Is there a bond in the 6hδ state of OH⁸⁺?

An electron in ℝ³ has H = −½Δ − 8/r_A − 1/r_B in atomic units, with A and B fixed R apart. In ξ = (r_A+r_B)/R and η = (r_B−r_A)/R, the level that becomes 6h in the united atom, 6hδ, has axial angular momentum m = 2, no node in ξ and 3 nodes in η. With its energy E(R), does W = E + 8/R have a well, or dip under its limit at infinite R?

Bounds are rounded outwards (lower ones down, upper ones up), with distances after "good to" rounded up. The percentage and the limit on t come from the printed numbers, and are rounded down.

3dδ, 4fδ, 5gδ and 6hδ never cross, so at large R they end at −32/9 (n = 3 on A), −2 (n = 4 on A), −32/25 (n = 5 on A) and −8/9 (n = 6 on A), 6hδ with parabolic numbers n₁ = 0, n₂ = 3. There W ≈ −8/9 + 7/R − 27/(8R²) − 171/(32R³) (uncertified), which repels at long range through the charges 1 and 7 of the fragments.

With E = −2p²/R², 2r_Ar_B(H−E) is the sum of X = −∂(ξ²−1)∂ + 4/(ξ²−1) + p²(ξ²−1) − 9Rξ on ξ > 1 and Y = −∂(1−η²)∂ + 4/(1−η²) + p²(1−η²) − 7Rη on |η| < 1. X's lowest eigenvalue α and Y's fourth β grow with p and cancel at the level, so 6hδ lies above a trial energy exactly when α + β > 0 there. On Laguerre and Legendre series, X and Y are diagonal plus a sum of squares. Dropping the squares beyond a cut gives exact floors under α and β, and zeroing the coefficients beyond it gives ceilings. At R = 6.4, cuts at N Laguerre and L Legendre terms give:
N | L | W ≥ | W ≤ | above −8/9?
2 | 5 | −1.00 | 0.36 | undecided
2 | 7 | 0.02 | 0.21 | yes
3 | 9 | 0.11 | 0.16 | yes
3 | 11 | 0.14 | 0.15 | yes

By the virial theorem the product RE falls as R grows, with slope −⟨−½Δ⟩. So a floor under E at R keeps W ≥ −8/9 inwards as far as (RE + 8)/(−8/9). From R = 60:
E(60) ≥ −0.907, so RW ≥ 60×(−0.907) + 8 = −46.42, good to 52.3.
E(52.3) ≥ −0.91, so RW ≥ 52.3×(−0.91) + 8 = −39.593, good to 44.6.
E(44.6) ≥ −0.914, so RW ≥ 44.6×(−0.914) + 8 = −32.7644, good to 36.9.
E(36.9) ≥ −0.919, so RW ≥ 36.9×(−0.919) + 8 = −25.9111, good to 29.2.
E(29.2) ≥ −0.928, so RW ≥ 29.2×(−0.928) + 8 = −19.0976, good to 21.5.
E(21.5) ≥ −0.944, so RW ≥ 21.5×(−0.944) + 8 = −12.296, good to 13.9.
E(13.9) ≥ −0.98, so RW ≥ 13.9×(−0.98) + 8 = −5.622, good to 6.4.
E(6.4) ≥ −1.11, so RW ≥ 6.4×(−1.11) + 8 = 0.896, which isn't negative.
These 8 steps (60 ms) prove W ≥ −8/9 for all R ≤ 60. They exclude neither a well above −8/9 nor one beyond 60. The 7/R alone would allow steps of 7/(8/9) ≈ 7.88; the first is 7.7, and the shortest but the last 7.5.

At R = 6.4, E ≤ −1.101 lies at least 0.212 under −8/9, which is at least 16.9% of the repulsion 8/6.4. Multiplying both charges by t and dividing R by t multiplies E by t² and the repulsion by t³, so 6hδ would dip under its limit for t < 0.169.